Ten bosons on Haldane's sphere at 2l = 11 with V₀ repulsion

N = 10 bosons share the 12 orbitals of one Landau level on a sphere, a finite shell with l = 11/2. That is one flux quantum below the value 2l = (3/2) N − 3 of Jain's ν = 2/3 state. With n_m the number of pairs of angular momentum 2l − m (m even), and Haldane's pseudopotentials V_m as coefficients,
H = n₀.
Bound the ground-state energy E.

Bounds are rounded outwards (lower ones down, upper ones up), and the certificate's constant down. Gaps come from the printed numbers.

The 6 numbers n_m ≥ 0 sum to 45. Spread evenly over the pair states they give 13.27, the mean energy of all 352,716 states. The occupations 200005000030 of the L_z orbitals give E ≤ 7.12. An unrestricted condensate (80 ms) gives E ≤ 8.64. The best vector in 9,686 occupation states (0.4 s) gives E ≤ 4.09. Gaps to the best upper bound are given as shares of the 9.18 gained below that mean.

Minimizing ⟨H⟩ over mean n_m, under conditions that every state obeys, bounds E from below. The rank-k density multipole has the square G_k = 10 + 2 Σ R_k(m) n_m ≥ 0, where the 6j symbol in R_k(m) = 12(−1)^m{11/2 11/2 11−m; 11/2 11/2 k} makes it a polynomial in x = (11 − m)(12 − m)/71.5 − 1: R₁ = x, R₂ = (429 x² + 6 x − 143)/280.
The G_k with k ≤ 2 leave the bound at the trivial 0.
With G₁, …, G₃ alone, the minimum 1.84 has n₀ ≈ 1.84, n₂ ≈ 24.11, n₆ ≈ 12.14 and n₈ ≈ 6.91, where R₃ ≈ 0.363, −0.393, 0.408, −0.167 and G₁ = G₂ = G₃ = 0. Dually, with rounded multipliers, every V_m ≥ 0.1812 + 0.4910 R₁ + 0.5095 R₂ + 0.2629 R₃, and Σ R_k n_m ≥ −5, so E ≥ 45·0.1812 − 5·1.2634 ≥ 1.83.
Each row gives the bound, and the multipole that its minimum violates most, both from unrounded n_m.
conditions | E ≥ | gap | worst multipole | time
G_k, k ≤ 2 | 0.00 | 45% | G₃ = −23 | <1 ms
G_k, k ≤ 3 | 1.84 | 25% | all ≥ 0 | <1 ms

A rounded certificate for the full linear program subtracts
0.245 G₁ + 0.255 G₂ + 0.131 G₃
from H, leaving the constant −6.3100 and pair energies ≥ 0.1800. So E ≥ 45·0.1800 − 6.3100 ≥ 1.79. The best trial state's excess of 2.30 over that sits, by unrounded values, in G₃ (31%), G₂ (28%), n₄ (25%), G₁ (9%) and n₁₀ (5%), with the other 2% in smaller terms. The unrounded certificate, which isn't printed, proves the stronger 1.84.

In all, 1.84 ≤ E ≤ 4.09, with the lower bound from the unrounded certificate.

The mean n_m at each optimum, and the structure factor from all the unrounded n_m (uncertified):
m | x | spread evenly | linear program | best trial
0 | 0.85 | 13.27 | 1.84 | 4.08
2 | 0.26 | 10.96 | 24.11 | 17.82
4 | −0.22 | 8.65 | 0 | 7.50
6 | −0.58 | 6.35 | 12.14 | 9.06
8 | −0.83 | 4.04 | 6.91 | 4.29
10 | −0.97 | 1.73 | 0 | 2.25
G_k/10 for k = 1, …, 11, linear program: 0, 0, 0, 0.14, 3.50, 3.08, 1.76, 1.06, 1.49, 2.41, 1.68.
Best trial: 0.08, 0.25, 0.55, 1.23, 2.12, 2.44, 1.77, 1.62, 1.88, 1.83, 1.84.

With the same H and other fluxes:
2l | E ≥ | E ≤
9 | 3.77 | 5.65
10 | 2.76 | 4.80
11 | 1.84 | 4.09
12 | 1.11 | 3.07
The cusp E(10) + E(12) − 2E(11) lies between −4.31 and 4.19, which leaves its sign open.